Finite-size gap criteria for a 6-state chain with a matrix-product ground state

On an infinite chain with the states |0⟩, |1⟩, |2⟩, |3⟩, |4⟩, |5⟩, Ω has amplitudes ⋯A(s₁)A(s₂)⋯, where
A(0) = [[1,0,0], [0,2,0], [0,0,1]]
A(1) = [[0,1,0], [0,0,0], [0,0,0]]
A(2) = [[0,0,0], [1,0,0], [0,1,0]]
A(3) = [[1,0,0], [0,0,0], [0,0,1]]
A(4) = [[0,0,1], [0,0,0], [0,0,0]]
A(5) = [[0,0,0], [0,0,0], [2,0,0]]
In H = Σhᵢ, each h projects 2 adjacent sites on the kernel of their density matrix in Ω. Bound the bulk gap Δ.

All bounds are rounded outwards (lower ones down, upper ones up). The percentage width comes from the printed bounds, as does the factor after “at least”, which is rounded down.

The entries of A(s₁)A(s₂) give the 2-site states that occur in Ω:
(1,1): |00⟩ + |03⟩ + |12⟩ + |30⟩ + |33⟩ + 2|45⟩
(1,2): |01⟩ + 2|10⟩ + |31⟩ + |42⟩
(1,3): |04⟩ + |34⟩ + |40⟩ + |43⟩
(2,1): 2|02⟩ + |20⟩ + |23⟩
(2,2): 4|00⟩ + |21⟩
(2,3): |24⟩
(3,1): 2|05⟩ + |22⟩ + 2|35⟩ + 2|50⟩ + 2|53⟩
(3,2): |02⟩ + 2|20⟩ + |32⟩ + 2|51⟩
(3,3): |00⟩ + |03⟩ + |30⟩ + |33⟩ + 2|54⟩
They span 9 of 36 dimensions. Products of length 2 span all 3×3 matrices and 3 sites have exactly 9 zero-energy states. So on any longer stretch those differ only by their end indices, and Ω is the infinite chain's only one. The range of h is the orthogonal complement, spanned by these vectors:
|11⟩; |13⟩; |14⟩; |15⟩; |25⟩; |41⟩; |44⟩; |52⟩; |55⟩
|03⟩ − |30⟩; |03⟩ − |33⟩; |03⟩ + |33⟩ − |45⟩ − |54⟩; 2|12⟩ − |45⟩; |00⟩ − |03⟩ − 4|21⟩
|01⟩ − |31⟩; |01⟩ − |42⟩; |10⟩ − |31⟩ − |42⟩
|20⟩ − |23⟩ − |51⟩; |02⟩ − |20⟩ − |23⟩ + |32⟩; |02⟩ − |20⟩ − |23⟩ − |32⟩ + |51⟩
|04⟩ − |34⟩; |04⟩ − |40⟩; |04⟩ − |43⟩
|05⟩ − |35⟩; |05⟩ − |50⟩; |05⟩ − |53⟩; |05⟩ − 2|22⟩

H² is H plus anticommutators, and only those of overlapping terms can be negative. Projectors obey {h₁,h₂} ≥ −c(h₁ + h₂), where c² is the largest eigenvalue x < 1 of h₁h₂. Its distinct blocks with such an x above 0:
On the 37 states connected to |000⟩ h₁ and h₂ have ranks 25 and 25; x = 0.336
On the 25 states connected to |001⟩ h₁ and h₂ have ranks 19 and 18; x = 0.283
On the 32 states connected to |002⟩ h₁ and h₂ have ranks 22 and 23; x = 0.557
On the 25 states connected to |004⟩ h₁ and h₂ have ranks 19 and 18; (x − 1)¹³(7997584x⁵ − 6785116x⁴ + 2025357x³ − 273887x² + 17106x − 400) = 0; x = 0.391
On the 26 states connected to |005⟩ h₁ and h₂ have ranks 19 and 19; x = 0.376
On the 7 states connected to |014⟩ h₁ and h₂ have ranks 6 and 5; (7x − 2)(x − 1)⁴ = 0; x = 2/7
On the 7 states connected to |024⟩ h₁ and h₂ have ranks 3 and 4; (x − 1)(22x² − 11x + 1) = 0; x = (11 + √33)/44
On the 15 states connected to |025⟩ h₁ and h₂ have ranks 12 and 12; (x − 1)⁹(34969x² − 12089x + 1024) = 0; x = 0.197
On the 6 states connected to |041⟩ h₁ and h₂ have ranks 5 and 5; (7x − 1)(x − 1)⁴ = 0; x = 1/7
On the 6 states connected to |044⟩ h₁ and h₂ have ranks 5 and 5; (4x − 1)(x − 1)⁴ = 0; x = 1/4
On the 8 states connected to |055⟩ h₁ and h₂ have ranks 7 and 7; (289x − 64)(x − 1)⁶ = 0; x = 64/289
So c ≤ 0.747: H² ≥ (1 − 2c)H has coefficient −0.494 and fails.

Finite-size criteria. Let εₘ be the least nonzero level of m consecutive terms. Here ε₃ ≥ 0.1921, so for weights wⱼ the translates of (Σwⱼhⱼ)² sum to at least ε₃(Σwⱼ)²H/3, by Cauchy–Schwarz. That sum counts the products of terms n apart with weight qₙ = Σwⱼwⱼ₊ₙ. Compared with q₁H², it lacks only products of commuting terms, which are ≥ 0, and h² = h bounds its excess.
Knabe's flat weights: w = (1, 1, 1), q = (3, 2, 1), so 2H² + H ≥ (3²/3)·0.1921H, which is empty unless ε₃ > 1/3.
Gosset and Mozgunov's j(m + 1 − j): w = (3, 4, 3), q = (34, 24, 9), so 24H² + 10H ≥ (10²/3)·0.1921H, which is empty unless ε₃ > 3/10.

The transfer map E(X) = ΣA(s)XA(s)ᵀ is [[2,1,1], [1,4,0], [4,1,2]] on X₁₁,X₂₂,X₃₃, [[2,0], [1,2]] on X₁₂,X₂₃ (likewise transposed) and 2 on X₁₃ (likewise transposed). From (x − 2)⁶(x³ − 8x² + 15x + 1) = 0 its top eigenvalue is λ = 4.892, with left eigenvector L = diag(1, 1.509, 0.3458) and right R = diag(1, 1.121, 1.771). The next in modulus is 3.172, so the correlation length is 2.31.

One site has density matrix [[0.518,0,0,0.100,0,0], [0,0.069,0,0,0,0], [0,0,0.117,0,0,0], [0.100,0,0,0.100,0,0], [0,0,0,0,0.110,0], [0,0,0,0,0,0.086]]. A single mode Σₓe^(ikx)(Oₓ − ⟨O⟩)Ω is orthogonal to Ω, so Δ is at most its energy f/S, where f and S are the Fourier sums over all x of ⟨O₀†HOₓ⟩ and of the connected Cₓ = ⟨O₀†Oₓ⟩. Cₓ and S come from unrounded values. The 9 best distinct bounds from the |s⟩⟨t|, with k the best multiple of π/2 or π/3 for each O:
O | ⟨O⟩ | C₀, C₁, C₂ | f | k | S | Δ ≤
|0⟩⟨0| | 0.518 | 0.250, 0.0940, 0.0589 | 0.220 − 0.0282 cos k | 0 | 0.773 | 0.249
|0⟩⟨1| | 0 | 0.0694, 0.0284, 0.0116 | 0.04697 + 0.002667 cos k | 0 | 0.1653 | 0.301
|0⟩⟨2| | 0 | 0.117, 0.0480, 0.0205 | 0.08960 + 0.002127 cos k | 0 | 0.2848 | 0.323
|0⟩⟨3| | 0.0998 | 0.0898, 0.0104, 0.00654 | 0.1199 − 0.02569 cos k | 0 | 0.1479 | 0.637
|0⟩⟨4| | 0 | 0.110, 0.0224, 0.00916 | 0.1248 − 0.006874 cos k | 0 | 0.1853 | 0.637
|2⟩⟨0| | 0 | 0.518, 0.0480, 0.0205 | 0.592 − 0.125 cos k | 0 | 0.686 | 0.681
|4⟩⟨1| | 0 | 0.0694, 0, 0 | 0.07387 − 0.02836 cos k | 0 | 0.06937 | 0.657
|4⟩⟨4| | 0.110 | 0.0976, −0.0120, 0.00631 | 0.08745 − 0.04479 cos k | 0 | 0.1084 | 0.394
|5⟩⟨5| | 0.0856 | 0.0783, −0.00732, 0.00698 | 0.07646 − 0.03293 cos k | 0 | 0.1025 | 0.425
Optimizing a plane wave of one tensor B that replaces the A's on 1, 2 sites (45, 270 parameters, 0.2 s) gives Δ ≤ 0.0764, 0.0733 at k = 0.

The lower bounds from each length follow, but no length makes a finite-size criterion positive. A semidefinite program also finds a γ for which H² − γH splits into positive m-term pieces and positive distant products, so Δ ≥ γ.
m | largest matrix | εₘ ≥ | unknowns in the program | γ | seconds
2 | 37 | 0.2537 | 52 | fails (≈ −0.061) | 0.1
3 | 192 | 0.1921 | 2254 | 0.0581 | 8

So 0.0581 ≤ Δ ≤ 0.0733, a width of 21% of the upper bound. The level ε₃ exceeds Δ by a factor of at least 2.6.